The ground-state spin of Mn₆ as a doubly bridged pair of triangles

Sites 1, 3, 4, 6 are Mn³⁺ (s = 2); sites 2, 5 are Mn²⁺ (s = 5/2). H = Σ J Sᵢ·Sⱼ over 8 bonds (model values, cm⁻¹):
J = 12 on 1–3, 4–6
J = 10 on 3–4
J = 6 on 1–2, 2–3, 4–5, 5–6
J = 4 on 2–5
Without diagonalizing, which total spin from 0 to 13 has the least energy E(S)? M is the total Sᶻ.

Bounds are rounded outwards (lower ones down, upper ones up) unless marked “about”. Differences and the percentage come from the printed bounds.

Lieb–Mattis fails on the loop 1–2–3–1, with its 3 antiferromagnetic bonds. A best collinear state turns 2, 3, 6 down and frustrates 2–3, 4–5, for an energy −281 + 2×60 = −161 and |M| = 0.

S(A) sums the spins on the sites A, and a ⊗ b → c gives the sizes of two spins and of their sum. In a coupled state Sᵢ acts as gᵢS(A) (projection theorem), with g = 1 at first. Joining A to B adds the energy K times the product S(A)·S(B), where K = Σ J gᵢgⱼ over the bonds between them:
  Align S(3,6) to 4: g = 1/2.
  S(3,6) with S₄, 4 ⊗ 2 → 2: product (6 − 20 − 6)/2 = −10, K = 10×(1/2) + 12×(1/2) = 11, energy −110; g scales by (20 − 10)/6 = 5/3 and −2/3.
  S₁ with S(3,4,6), 2 ⊗ 2 → 1: product (2 − 6 − 6)/2 = −5, K = 12×(5/6) = 10, energy −50; g scales by 1/2 and 1/2.
  S(1,3,4,6) with S₅, 1 ⊗ 5/2 → 7/2: product (15.75 − 2 − 8.75)/2 = 2.5, K = 6×(−1/3) + 6×(5/12) = 0.5, energy 1.25; g scales by (2 + 2.5)/15.75 = 2/7 and 5/7.
  S(1,3,4,5,6) with S₂, 7/2 ⊗ 5/2 → 1: product (2 − 15.75 − 8.75)/2 = −11.25, K = 6×(1/7) + 6×(5/42) + 4×(5/7) = 31/7, energy −1395/28.
So min E ≤ −110 − 50 + 1.25 − 1395/28 = −1460/7, with S = 1. A matrix-product state certifies E(0) ≤ −227.01. Any sector with a lower bound above that is out.

Split H − 19M into solvable pieces, whose minima add up to a lower bound. M′ is a piece's own M:
  2 S₁·S₃ − 4M′ is least at 2 ⊗ 2 → 1: 2×(−5) − 4×1 = −14; likewise S₄·S₆
  4 S₂·S₅ − 4M′ is least at 5/2 ⊗ 5/2 → 0: 4×(−8.75) − 4×0 = −35
  2 S₃·S₄ is least at 2 ⊗ 2 → 0: 2×(−6) = −12
  4 S₃·S(1,4) is least at 2 ⊗ 4 → 2: 4×(−10) = −40; likewise S₄·S(3,6)
  3 S(1,2,3)² − 15M′ is least at spin 3/2: 3×3.75 − 15×(3/2) = −11.25; likewise S(4,5,6)²
Bonds in several pieces get their full J: 6 + 4 + 2 = 12 on 1–3; 2×4 + 2 = 10 on 3–4 (and bonds equivalent by symmetry). The pieces' fields total 15 + 4 = 19 on every site. Subtract the squares' s(s+1) terms, 124.5. The sum is −2×14 − 35 − 12 − 2×40 − 2×11.25 − 124.5 = −302, so at M = S, E(S) ≥ −302 + 19S. That reaches −227.01 at S ≈ 3.95, and excludes S ≥ 4.

A moment bound minimizes ⟨H⟩ requiring only ⟨O†O⟩ ≥ 0 for spin polynomials O of a given degree (at degree 3, scalars and vectors on connected sites), and that S² acts as S(S+1) in the moments used. Optimality adds two facts about a sector's lowest state: ⟨[H, Sᵢ·Sⱼ×Sₖ]⟩ = 0, and ⟨[O, [H, O]]⟩ ≥ 0 for O = Σ c Sᵢ·Sⱼ. Certified bounds on E(S) (costs are for S = 0), with a dash where one wasn't run:
S | multiplets | degree 1 (9 moments, <0.1 s) ≥ | degree 2 (75, <0.1 s) ≥ | + optimality (75, <0.1 s) ≥ | + degree 3 (282, 1 s) ≥ | trial ≤
0 | 75 | −265.26 | −231.42 | −229.98 | −227.20 | −227.01
1 | 211 | −260.89 | −227.09 | −225.79 | −223.04 | −222.45
2 | 311 | −252.16 | −218.13 | – | – | –
3 | 363 | −239.07 | −204.61 | – | – | –
4 | 365 | −221.62 | −186.57 | – | – | –
The spins not listed are already excluded.

Degree 1 removes none; degree 2 removes S = 2 and 3; optimality removes S = 1. E(0) is enclosed to 0.19 cm⁻¹ (0.084% of 227.01). So the ground state has S = 0, as the collinear state suggests. The lowest level of another spin lies between −223.04 + 227.01 = 3.97 and −222.45 + 227.2 = 4.75 cm⁻¹ higher. In H − hM, no higher spin crosses before h = 3.97 cm⁻¹, about 4.3 T at g = 2 (0.9337 cm⁻¹ per tesla).

Uncertified, symmetrized ⟨Sᵢ·Sⱼ⟩ at S = 0 in the last relaxation (trial state in brackets), for one bond of each symmetry class: −2.87 (−2.85) on 1–2, −4.44 (−4.44) on 1–3, −0.72 (−0.69) on 2–3, −7.96 (−7.99) on 2–5, −4.59 (−4.60) on 3–4.